An electron outside a neutral metal sphere

The sphere has radius a = 60 and charge 0, and the electron has ℓ = 0. At height z, with the centrifugal term included, v = 0.25/z − 0.25/(z + 120) − 30/(z + 60)². In atomic units H = −½ d²/dz² + V on the continuum z > 0, with a hard wall at 0 and V = −v. Enclose E, the lowest level.

Bounds are rounded outwards (lower ones down, upper ones up). Gaps and percentages come from the printed numbers.

Near 0, v ≈ 0.25/z − 1/96, and far out v ≈ 108000/(z + 60)⁴.

The positive function ψ = z (z + 46)^(−2.116) exp(−0.204z) has
  Hψ/ψ = V − 0.020808 + 0.25/z − 0.477664/(z + 46) − 3.296728/(z + 46)².
Interval arithmetic shows that this exceeds −0.0225 everywhere, so by Barta's theorem E does too.
Some values, each from the unrounded v:
z | z·v | V | Hψ/ψ
0.2 | 0.248 | −1.24 | −0.02233
0.6 | 0.244 | −0.406 | −0.02233
2 | 0.230 | −0.115 | −0.02234
3 | 0.221 | −0.0737 | −0.02234
5 | 0.204 | −0.0409 | −0.02234
6 | 0.197 | −0.0328 | −0.02234
9 | 0.176 | −0.0195 | −0.02234
20 | 0.121 | −0.00603 | −0.02233
30 | 0.0889 | −0.00296 | −0.02229

Temple's E ≥ ⟨H⟩ − variance/(ρ − ⟨H⟩) needs a floor ρ under all but one level. Counting nodes in a staircase below V gives ρ = −0.0021. The trial φ = z exp(−0.25z) has Hφ = z (−0.03125)exp(−0.25z) + (V + 0.25/z)φ, so ⟨H⟩ ≈ 0.031250 − 0.053574 = −0.022324, the first term being kinetic, with variance 5.35e-7. Subtracting 5.35e-7/0.0202 gives E ≥ −0.02236.

Lehmann's and Ritz's bounds from z (1 + (α − 0.25)z)exp(−αz), with a geometric sequence of α chosen afresh in each row. The moments (uncertified) are Ritz's, and the variance is that of the mixture with the highest Temple bound. Gaps are relative to the binding at the best upper bound.
functions | first α | ratio | ⟨z⟩ | ⟨v⟩ | variance | lower | upper | gap/binding | seconds, given the α
1 | 0.25 | – | 6.00 | 0.0536 | 5.3e-7 | −0.022351 | −0.022323 | 0.0013 | 0.007
2 | 0.24 | 1.2 | 6.16 | 0.0522 | 2.6e-8 | −0.02234065 | −0.02233998 | 3.0e-5 | 0.009
3 | 0.2 | 1.2 | 6.17 | 0.0523 | 1.2e-9 | −0.022340453 | −0.022340442 | 4.9e-7 | 0.01

So −0.022340453 ≤ E ≤ −0.022340442. Half of the variance comes from z < 9.5 with one function, and from z < 25 with 3. Relative to the binding energy, the earlier lower bound falls short of the best upper one by 0.71% (Barta). The state is bound by about 608 meV, 0.33 nm above the wall on average.

Some low levels:
level | lower | upper
1 | −0.022341 | −0.022340
2 | −0.001871 | −0.001870
Two more cases were skipped as too weakly bound, if bound at all.